A conformal image of the disc, of degree 13 and with twofold symmetry

The region is the image of |z| < 1 under f = z + z³/3 + z⁵/5 + z⁷/7 + z⁹/18 + z¹¹/44 + z¹³/52. Bound the lowest eigenvalue λ of the continuum −∇² with a hard wall.

Bounds are rounded outwards (lower ones down, upper ones up). Gaps and percentages come from the printed bounds.

Here f′ = 1 + z² + z⁴ + z⁶ + z⁸/2 + z¹⁰/4 + z¹²/4. As (1 − z²)f′ = 1 − z⁸/2 − z¹⁰/4 − z¹⁴/4 has a positive real part, f is close-to-convex and so one-to-one (Kaplan). Pulled back to the disc, with z = r exp(iθ), the problem is −∇²ψ = λ|f′|²ψ. The area is π(1 + 1/3 + 1/5 + 1/7 + 1/36 + 1/176 + 1/208) ≤ 1.71446π, so with j = 2.4048255…, Faber–Krahn gives λ ≥ j²/1.71446 ≥ 3.373. The trial state 1 − r² gives λ ≤ 1/(1/6 + 1/60 + 1/210 + 1/504 + 1/3960 + 1/27456 + 1/43680) ≤ 5.253. The torsion function solves −∇²w₁ = |f′|² term by term:

source | term of w₁ | ∫source×w₁/π
1 | (1 − r²)/4 | 0.159530
r⁴ | (1 − r⁶)/36 | 0.028989
r⁸ | (1 − r¹⁰)/100 | 0.012142
r¹² | (1 − r¹⁴)/196 | 0.006696
r¹⁶/4 | (1 − r¹⁸)/1296 | 0.001063
r²⁰/16 | (1 − r²²)/7744 | 0.000184
r²⁴/16 | (1 − r²⁶)/10816 | 0.000135
2r² × cos 2θ | (r² − r⁴)/6 × cos 2θ | 0.023562
2r⁶ × cos 2θ | (r² − r⁸)/30 × cos 2θ | 0.010058
2r¹⁰ × cos 2θ | (r² − r¹²)/70 × cos 2θ | 0.005608
r¹⁴ × cos 2θ | (r² − r¹⁶)/252 × cos 2θ | 0.001793
r¹⁸/4 × cos 2θ | (r² − r²⁰)/1584 × cos 2θ | 0.000312
r²²/8 × cos 2θ | (r² − r²⁴)/4576 × cos 2θ | 0.000115
2r⁴ × cos 4θ | (r⁴ − r⁶)/10 × cos 4θ | 0.005933
2r⁸ × cos 4θ | (r⁴ − r¹⁰)/42 × cos 4θ | 0.003296
r¹² × cos 4θ | (r⁴ − r¹⁴)/180 × cos 4θ | 0.001051
r¹⁶/2 × cos 4θ | (r⁴ − r¹⁸)/616 × cos 4θ | 0.000365
r²⁰/4 × cos 4θ | (r⁴ − r²²)/1872 × cos 4θ | 0.000134
2r⁶ × cos 6θ | (r⁶ − r⁸)/14 × cos 6θ | 0.001906
r¹⁰ × cos 6θ | (r⁶ − r¹²)/108 × cos 6θ | 0.000604
r¹⁴/2 × cos 6θ | (r⁶ − r¹⁶)/440 × cos 6θ | 0.000209
r¹⁸/2 × cos 6θ | (r⁶ − r²⁰)/728 × cos 6θ | 0.000153
r⁸ × cos 8θ | (r⁸ − r¹⁰)/36 × cos 8θ | 0.000245
r¹²/2 × cos 8θ | (r⁸ − r¹⁴)/264 × cos 8θ | 0.000085
r¹⁶/2 × cos 8θ | (r⁸ − r¹⁸)/520 × cos 8θ | 0.000062
r¹⁰/2 × cos 10θ | (r¹⁰ − r¹²)/88 × cos 10θ | 0.000037
r¹⁴/2 × cos 10θ | (r¹⁰ − r¹⁶)/312 × cos 10θ | 0.000027
r¹²/2 × cos 12θ | (r¹² − r¹⁴)/104 × cos 12θ | 0.000013

The last column adds up to m₁ ≤ 0.26431. The disc with the same torsional rigidity πm₁ has a lower level (Kohler-Jobin), so λ ≥ j²/√(8m₁) ≥ 3.9770. Iterate −∇²wₙ₊₁ = |f′|²wₙ exactly, with mₙ = ∫|f′|²wₙ/π and m₀ = area/π. Then wₙ has the energy m₂ₙ₋₁/m₂ₙ, an upper bound, and the variance m₂ₙ₋₂/m₂ₙ − (m₂ₙ₋₁/m₂ₙ)². From below, Payne–Rayner's (∫ψ)² ≥ (4π/λ)∫ψ² gives λ²ⁿ⁺¹ ≥ 4/m₂ₙ, and Temple can use λ₂ ≥ 6.74, twice Faber–Krahn's bound (Krahn–Szegő).

n | m₂ₙ₋₁ | m₂ₙ | variance | Payne–Rayner | Temple | upper | Temple's gap/upper | time so far
1 | 0.2643043 | 0.05361042 | 7.674 | 4.2098 | 0.690 | 4.9301 | 86% | 10 ms
2 | 0.01124392 | 0.002377304 | 0.181 | 4.4176 | 4.639 | 4.730 | 1.9% | 60 ms
3 | 0.0005039720 | 0.0001069465 | 0.0224 | 4.5006 | 4.701 | 4.713 | 0.25% | 0.2 s

The best mixtures of the first two, three and four iterates put λ in [4.661, 4.719], [4.7071, 4.7093] and [4.709126, 4.709136]. Against the last upper bound, Faber–Krahn is 28% too low, and Kohler-Jobin 16%.